BN¹¹⁺ at a bond length of 1, lowest δ state: finding a lower bound with a short, complete proof

An electron moves around two fixed nuclei on the z axis: A, of charge 7, at z = −0.5, and B, of charge 5, at z = 0.5. Its distances are a from A and b from B. E is the lowest level with angular momentum 2 about the z axis. In atomic units, without the constant Coulomb energy between A and B,
  H = −∇²/2 + V, with V = −7/a − 5/b.
A large variational calculation gives a computed E, which guides the searches but is not used in the proofs. The task is to prove a lower bound without a basis set, and to find an upper bound.

The configurations are |a − b| ≤ 1 ≤ a + b. Let c = (a² + b² − 1)/(2ab), the cosine of the angle between the directions to A and B. The lowest state is unique and has no nodes beyond those that its symmetry forces, so it is χ times a function of a and b, where χ = (x + iy)². As ∇²χ = 0, ∇²(χf) = χΔf, where Δf = ∇²f + 2∇χ·∇f/χ. Then
  |∇a|² = 1, |∇b|² = 1, ∇a·∇b = c, Δa = 6/a, Δb = 6/b.

The local energy of φ = χ exp(−S) is
  W = Hφ/φ = V + ΔS/2 − |∇S|²/2.
For any state ψ of this form, integration by parts gives ⟨ψ|H − W|ψ⟩ = ∫|∇ψ − ψ∇φ/φ|²/2 ≥ 0, so E ≥ inf W (Barta's inequality). Here S must be finite inside the region. It may have cusps, but no kink across a surface, which would add a delta function to W. To be checked by hand, the proof must be short, so allow at most 30 terms in the numerator of W minus a constant, as one fraction in a and b. Limits are for ε → 0⁺. Proved bounds are rounded outwards, the window comes from the printed bounds, and its percentage is rounded up.

A beam search adds simple terms to S one at a time, within that limit, with constants sized from the variational calculation. At each step it keeps up to three forms of S, judged by their gap to the computed E and the length of the numerator, and in all it tries about 90. The steps below retrace the winning form, and show in hindsight that all but the last fall short of the final bound. Each new term is compared with others that are picked afterwards, from those that do clearly worse, or from the best few of those that are too long for the search.

Start with S = αa + βb, for which
  W = (3α − 7)/a + (3β − 5)/b − α²/2 − β²/2 − αβc.
A search over simple configurations finds a few that bound inf W from above.
  At a = 1 + ε, b = ε (at B), εW tends to C₁ = 3β − 5, which must not be negative.
  At a = ε, b = 1 + ε (at A), εW tends to C₂ = 3α − 7, which must not be negative.
  At a = 2, b = 1 (on the axis, on the side of B), W is W₁ = −α²/2 − αβ − β²/2 + 3α/2 + 3β − 17/2.
So inf W ≤ W₁ + C₁/2 + C₂ = −α²/2 − αβ − β²/2 + 9α/2 + 9β/2 − 18 = −63/8 − (2α + 2β − 9)²/8. Whatever the coefficients, that is at most −7.8.

Some candidates for a term γf, with all the coefficients optimized (computed):
  f | terms in the numerator | best γ | inf W
  (a − b)² | 15 | −0.24 | −6.49
  (a − b)²/(0.3 + (a − b)²) | 66 | −0.41 | −7.45
  ab/(a + b) | 20 | 2.4 | −6.69
  ln(3 + a − b) | 15 | 5.0 | −6.56
The winning form has f = (a − b)², for which Δf = 28 − 12a/b − 12b/a − 4c, so that S = αa + βb + γ(a − b)² and
  W = (3α − 7)/a + 6γ(a − b)/a + (3β − 5)/b − 6γ(a − b)/b + 2γ − 2γc − (α + 2γ(a − b))²/2 − (β − 2γ(a − b))²/2 − c(α + 2γ(a − b))(β − 2γ(a − b)).
A search over simple configurations finds a few that bound inf W from above.
  At a = 1.5, b = 1.5 (in the midplane), W is W₁ = −α²/2 − 7αβ/9 − β²/2 + 2α + 2β + 4γ/9 − 8.
  At a = 0.75, b = 1.25 (on the side of A), W is W₂ = −α²/2 − 3αβ/5 + 2αγ/5 − β²/2 − 2βγ/5 − 2γ²/5 + 4α + 12β/5 − 4γ/5 − 40/3.
  At a = 1, b = 1 (in the midplane), W is W₃ = −α²/2 − αβ/2 − β²/2 + 3α + 3β + γ − 12.
  At a = 2, b = 1 (on the axis, on the side of B), W is W₄ = −α²/2 − αβ − β²/2 + 3α/2 + 3β − 3γ − 17/2.
So inf W ≤ 3W₁/16 + 5W₂/16 + 3W₃/8 + W₄/8 = −α²/2 − 31αβ/48 + αγ/8 − β²/2 − βγ/8 − γ²/8 + 47α/16 + 21β/8 − γ/6 − 539/48, which is concave. Whatever the coefficients, that is at most −6.45.

Some candidates for a term δf, with all the coefficients optimized (computed):
  f | terms in the numerator | best δ | inf W
  ln(1 + a) | 25 | −0.44 | −6.450
  b/(2 + a) | 35 | −0.97 | −6.445
  a² | 15 | no gain (meaning under about 1% of what is left to gain)
  1/(a + b) | 41 | 0.13 | −6.451
  ln(1 + a + b) | 21 | −0.40 | −6.425
  ln(a + b) | 28 | −0.18 | −6.430
The winning form has f = ln(1 + a + b), for which Δf = (1 + 5a + 5b)/(ab(1 + a + b)), so that S = αa + βb + γ(a − b)² + δ ln(1 + a + b).
The optimum has α ≈ 2.17, β ≈ 1.42, γ ≈ −0.236 and δ ≈ −0.403. To leave room to round the coefficients, aim for E ≥ −6.428. No short proof of that is found, so settle for E ≥ −6.43. The best bound proved along the way is E ≥ −6.428, with S = 54a/25 + 71b/50 − 47(a − b)²/200 − 2 ln(1 + a + b)/5, but its proof is not short enough to check by hand.

Round the coefficients to fractions one at a time, optimizing the rest again. Repeat with larger denominators, and keep the shortest proof found. With S = 217a/100 + 141b/100 − 6(a − b)²/25 − 2 ln(1 + a + b)/5,
  ∂S/∂a = 217/100 − 12(a − b)/25 − 2/(5(1 + a + b)) = (177 + 169a + 265b − 48a² + 48b²)/(100(1 + a + b))
  ∂S/∂b = 141/100 + 12(a − b)/25 − 2/(5(1 + a + b)) = (101 + 189a + 93b + 48a² − 48b²)/(100(1 + a + b))
  ΔS = 651/(50a) − 72(a − b)/(25a) + 423/(50b) + 72(a − b)/(25b) + 24(c − 1)/25 − 12/(5a(1 + a + b)) − 12/(5b(1 + a + b)) + 4(1 + c)/(5(1 + a + b)²)
Multiply W + 6.43 by D = 20000ab(1 + a + b)², which is positive, one part at a time:
  D(V + 6.43) = −100000a − 140000b − 200000a² − 351400ab − 280000b² − 100000a³ − 82800a²b − 122800ab² − 140000b³ + 128600a³b + 257200a²b² + 128600ab³
  DΔS/2 = −8800 + 51000a + 96600b + 178000a² + 312800ab + 269200b² + 151800a³ + 232200a²b + 277800ab² + 197400b³ + 33600a⁴ − 67200a²b² + 33600b⁴
  D|∇S|²/2 = ab(177 + 169a + 265b − 48a² + 48b²)² + (101 + 189a + 93b + 48a² − 48b²)(177 + 169a + 265b − 48a² + 48b²)(−1 + a² + b²) + ab(101 + 189a + 93b + 48a² − 48b²)²
    = −17877 − 50522a − 43226b − 17712a² − 24272ab − 3120b² + 51482a³ + 132974a²b + 162158ab² + 51482b³ + 37893a⁴ + 122788a³b + 176702a²b² + 151972ab³ + 23301b⁴ − 960a⁵ + 10176a⁴b − 16512a³b² − 1920a²b³ + 17472ab⁴ − 8256b⁵ − 2304a⁶ + 4608a⁵b + 2304a⁴b² − 9216a³b³ + 2304a²b⁴ + 4608ab⁵ − 2304b⁶
  N = D(W + 6.43) = 9077 + 1522a − 174b − 4288a² − 14328ab − 7680b² + 318a³ + 16426a²b − 7158ab² + 5918b³ − 4293a⁴ + 5812a³b + 13298a²b² − 23372ab³ + 10299b⁴ + 960a⁵ − 10176a⁴b + 16512a³b² + 1920a²b³ − 17472ab⁴ + 8256b⁵ + 2304a⁶ − 4608a⁵b − 2304a⁴b² + 9216a³b³ − 2304a²b⁴ − 4608ab⁵ + 2304b⁶
Put a = v + w and b = 1 − v + w, with 0 ≤ v ≤ 1 and w ≥ 0. Then
  N = 28000 − 163936v + 33104w + 405728v² − 327872vw + 22352w² − 411648v³ + 811456v²w − 163936vw² + 18992w³ + 147456v⁴ − 823296v³w + 405728v²w² + 1744w⁴ + 294912v⁴w − 411648v³w² + 147456v⁴w²
    Its terms come closest to cancelling near v = 1, w = 0.49, so try simple squares, including some that are small there, and choose among them by linear programming:
    = 10(1 − v)²(2 − 5v)²(550 + 1171w + 590w²) + (1 − 2w)²(9427 + 10236w + 740w²)/2 + 1000(1 − 3v)²(1 − v)² + 280(1 − 3v)²(1 − v) + 2v(1 − v)²(12 + 38v + 899vw + 343w² + 11v²w²) + 22v³w²(1 − v²) + 13/2 + 8vw + 1668v²w + 578vw² + 880v⁴ + 264w⁴ + 364v⁴w + 622v³w²
In the final forms, every term is a product of squares and of factors that are nonnegative in the allowed ranges, so W ≥ −6.43 everywhere, and E ≥ −6.43.

For an upper bound, try ψ = χP exp(−S), with S = α(a + b) and P a polynomial. With the parameters optimized (computed), a constant polynomial gives −6.3397. Add up to three more terms, one at a time, for as long as each closes at least 5% of the gap to the computed E and leaves the working short.
For the first of them, 13 candidates are tried. The best, and a few of those that do clearly worse, would give:
  a⁴: −6.3430
  a²: −6.3563
  a: −6.3748
  b⁴: −6.3409
  b²: −6.3909
Keep b².
The other 12 are tried for the next term, and are listed in the same way:
  (a − b)⁴: −6.3947
  a²: −6.3933
  (a − b)²: −6.3960
Keep (a − b)².
The other 11 are tried for the next term, and are listed in the same way:
  a: −6.3967
  ab: −6.3965
  b: −6.3977
Keep b.

Take S = 53(a + b)/26 and P = 10 + 6b² + 5(a − b)² + 6b. By the variational principle E ≤ ⟨WP² + |∇P|²/2⟩/⟨P²⟩, where ⟨X⟩ is the mean of X with weight |χ|² exp(−2S). Here
  W = V + ΔS/2 − |∇S|²/2 = −23/(26a) + 29/(26b) − 2809(1 + c)/676
  P² = 100 + 120b + 100a² − 200ab + 256b² + 60a²b − 120ab² + 132b³ + 25a⁴ − 100a³b + 210a²b² − 220ab³ + 121b⁴
  |∇P|²/2 = 18 + 60a(c − 1) + 12b(11 − 5c) + 100a²(1 − c) + 320ab(c − 1) + 4b²(73 − 55c)
Put a = 0.5(λ + μ) and b = 0.5(λ − μ). The volume element times |χ|² is proportional to (1 − μ²)²(λ² − 1)²(λ² − μ²), with μ from −1 to 1 and λ from 1 to ∞. Every integrand is then a polynomial times exp(−kλ), and the integrals Aₙ of λⁿ exp(−kλ) obey Aₙ = A₀ + nAₙ₋₁/k.
With the exact means, ⟨P²⟩ ≈ 671.963 and ⟨WP² + |∇P|²/2⟩ ≈ −4298.98, which proves E ≤ −6.3976.

Together, −6.43 ≤ E ≤ −6.3976, a window of 0.0324. The continuum for this symmetry starts at 0, so the state is bound, and the window is at most 0.51% of its binding energy.